The ground-state spin of spins 3/2 on a 12-site fragment of the face-centred cubic lattice

All 12 sites have spin s = 3/2. H = Σ J Sᵢ·Sⱼ over 30 bonds:
J = 1 on 1–2, 1–5, 1–7, 2–3, 2–4, 2–5, 2–6, 3–6, 3–8, 4–7, 4–8, 5–6, 5–9, 5–10, 6–9, 6–12, 7–8, 7–10, 7–11, 8–11, 8–12, 9–11, 10–11, 11–12
J = −1 on 2–7, 2–8, 5–7, 5–11, 6–8, 6–11
Without diagonalizing, which total spin from 0 to 18 has the least energy E(S)? M is the total Sᶻ.

Bounds, including those in the coupled state's steps, are rounded outwards (lower ones down, upper ones up). Differences and the percentage come from the printed bounds.

Lieb–Mattis fails on the loop 1–2–5–1, with its 3 antiferromagnetic bonds. A best collinear state turns 2, 5, 6, 7, 8, 11 down and frustrates 2–5, 2–6, 5–6, 7–8, 7–11, 8–11, for an energy −67.5 + 2×13.5 = −40.5 and |M| = 0.

S(A) sums the spins on the sites A, and a ⊗ b → c gives the sizes of two spins and of their sum. In a coupled state Sᵢ acts as gᵢS(A) (projection theorem), with g = 1 at first. Joining A to B adds the energy K times the product S(A)·S(B), where K = Σ J gᵢgⱼ over the bonds between them:
  Align S(3,4,12) to 9/2: g = 1/3.
  Align S(5,6,11) to 9/2: g = 1/3, inner bonds 1×2.25 − 2×1×2.25 = −2.25.
  S(3,4,12) with S₈, 9/2 ⊗ 3/2 → 3: product (12 − 24.75 − 3.75)/2 = −8.25, K = 3×1×(1/3) = 1, energy −8.25; g scales by (24.75 − 8.25)/12 = 11/8 and −3/8.
  S₁ with S(3,4,8,12), 3/2 ⊗ 3 → 9/2: product (24.75 − 3.75 − 12)/2 = 4.5, K = 0, energy 0; g scales by (3.75 + 4.5)/24.75 = 1/3 and 2/3.
  S(1,3,4,8,12) with S₂, 9/2 ⊗ 3/2 → 3: product (12 − 24.75 − 3.75)/2 = −8.25, K = 1×(1/3) + 2×1×(11/36) − 1×(−1/4) = 43/36, energy −473/48; g scales by (24.75 − 8.25)/12 = 11/8 and −3/8.
  S(5,6,11) with S₉, 9/2 ⊗ 3/2 → 3: product (12 − 24.75 − 3.75)/2 = −8.25, K = 3×1×(1/3) = 1, energy −8.25; g scales by (24.75 − 8.25)/12 = 11/8 and −3/8.
  S(1,2,3,4,8,12) with S₁₀, 3 ⊗ 3/2 → 9/2: product (24.75 − 12 − 3.75)/2 = 4.5, K = 0, energy 0; g scales by (12 + 4.5)/24.75 = 2/3 and 1/3.
  S(5,6,9,11) with S₇, 3 ⊗ 3/2 → 9/2: product (24.75 − 12 − 3.75)/2 = 4.5, K = −1×(11/24) + 1×(11/24) = 0, energy 0; g scales by (12 + 4.5)/24.75 = 2/3 and 1/3.
  S(1,2,3,4,8,10,12) with S(5,6,7,9,11), 9/2 ⊗ 9/2 → 0: product (0 − 24.75 − 24.75)/2 = −24.75, K = 3703/5184, energy < −17.679.
So min E ≤ −2.25 − 2×8.25 − 473/48 − 17.679 < −46.283, with S = 0. A matrix-product state certifies E(0) ≤ −49.529. Any sector with a lower bound above that is out.

Split H − 4.8M into solvable pieces and their symmetry images, whose minima add up to a lower bound. M′ is a piece's own M:
  0.6 S₁·S₇ − 1.2M′ is least at 3/2 ⊗ 3/2 → 1: 0.6×(−2.75) − 1.2×1 = −2.85; likewise S₂·S₄, S₃·S₈, S₅·S₁₀, S₆·S₁₂ and S₉·S₁₁
  −S₂·S₇ is least at 3/2 ⊗ 3/2 → 3: −2.25; likewise S₂·S₈, S₅·S₇, S₅·S₁₁, S₆·S₈ and S₆·S₁₁
  0.2 S₂·S(1,4) − 0.6M′ is least at 3/2 ⊗ 3 → 5/2: 0.2×(−3.5) − 0.6×(5/2) = −2.2 [12 images]
  0.4 S(1,2,5)² − 1.2M′ is least at spin 1/2: 0.4×0.75 − 1.2×(1/2) = −0.3; likewise S(2,3,6)², S(4,7,8)², S(5,6,9)², S(7,10,11)² and S(8,11,12)²
  0.1 S(2,5,6)² is least at spin 1/2: 0.1×0.75 = 0.075; likewise S(7,8,11)²
Bonds in several pieces get their full J: 0.8 + 0.2 = 1 on 1–2, 2–5; 0.6 + 2×0.2 = 1 on 1–7 (and bonds equivalent by symmetry). The pieces' fields total 2×1.2 + 4×0.6 = 4.8 on 1, 3, 4, 9, 10, 12; 3×1.2 + 2×0.6 = 4.8 on 2, 5, 6, 7, 8, 11. Subtract the squares' s(s+1) terms, 29.25. The sum is −6×2.85 − 6×2.25 − 12×2.2 − 6×0.3 + 2×0.075 − 29.25 = −87.9, so at M = S, E(S) ≥ −87.9 + 4.8S. That reaches −49.529 at S ≈ 7.99, and excludes S ≥ 8.

A moment bound minimizes ⟨H⟩ requiring only ⟨O†O⟩ ≥ 0 for spin polynomials O of a given degree (at degree 3, scalars and vectors on connected sites), and that S² acts as S(S+1) in the moments used. Optimality adds two facts about a sector's lowest state: ⟨[H, Sᵢ·Sⱼ×Sₖ]⟩ = 0, and ⟨[O, [H, O]]⟩ ≥ 0 for O = Σ c Sᵢ·Sⱼ. Certified bounds on E(S) (costs are for S = 0), with a dash where one wasn't run:
S | multiplets | degree 1 (10 moments, <0.1 s) ≥ | degree 2 (232, 0.2 s) ≥ | + optimality (232, 0.4 s) ≥ | + degree 3 (2442, 18 s) ≥ | trial ≤
0 | 52,844 | −67.501 | −50.649 | −50.303 | −49.574 | −49.529
1 | 149,226 | −68.617 | −50.974 | −50.645 | −49.497 | −48.946
2 | 220,286 | −68.333 | −50.385 | −50.012 | −48.724 | −48.042
3 | 256,816 | −67.335 | −49.094 | – | – | –
4 | 258,192 | −65.696 | −47.156 | – | – | –
5 | 231,308 | −63.449 | −44.606 | – | – | –
6 | 187,396 | −60.617 | −41.462 | – | – | –
7 | 138,216 | −57.213 | −37.732 | – | – | –
8 | 93,016 | −53.250 | −33.424 | – | – | –
The spins not listed are already excluded.

Degree 1 removes none; degree 2 removes S = 3 to 7; optimality removes none; degree 3 removes S = 1 and 2. E(0) is enclosed to 0.045 (0.091% of 49.529). So the ground state has S = 0, as the collinear state suggests. The lowest level of another spin lies between −49.497 + 49.529 = 0.032 and −48.946 + 49.574 = 0.628 higher. In H − hM, no higher spin crosses before h = 0.032.

Uncertified, symmetrized ⟨Sᵢ·Sⱼ⟩ at S = 0 in the last relaxation (trial state in brackets), for one bond of each symmetry class: −2.32 (−2.32) on 1–2, −2.91 (−2.91) on 1–7, 1.16 (1.16) on 2–5, 1.88 (1.88) on 2–7.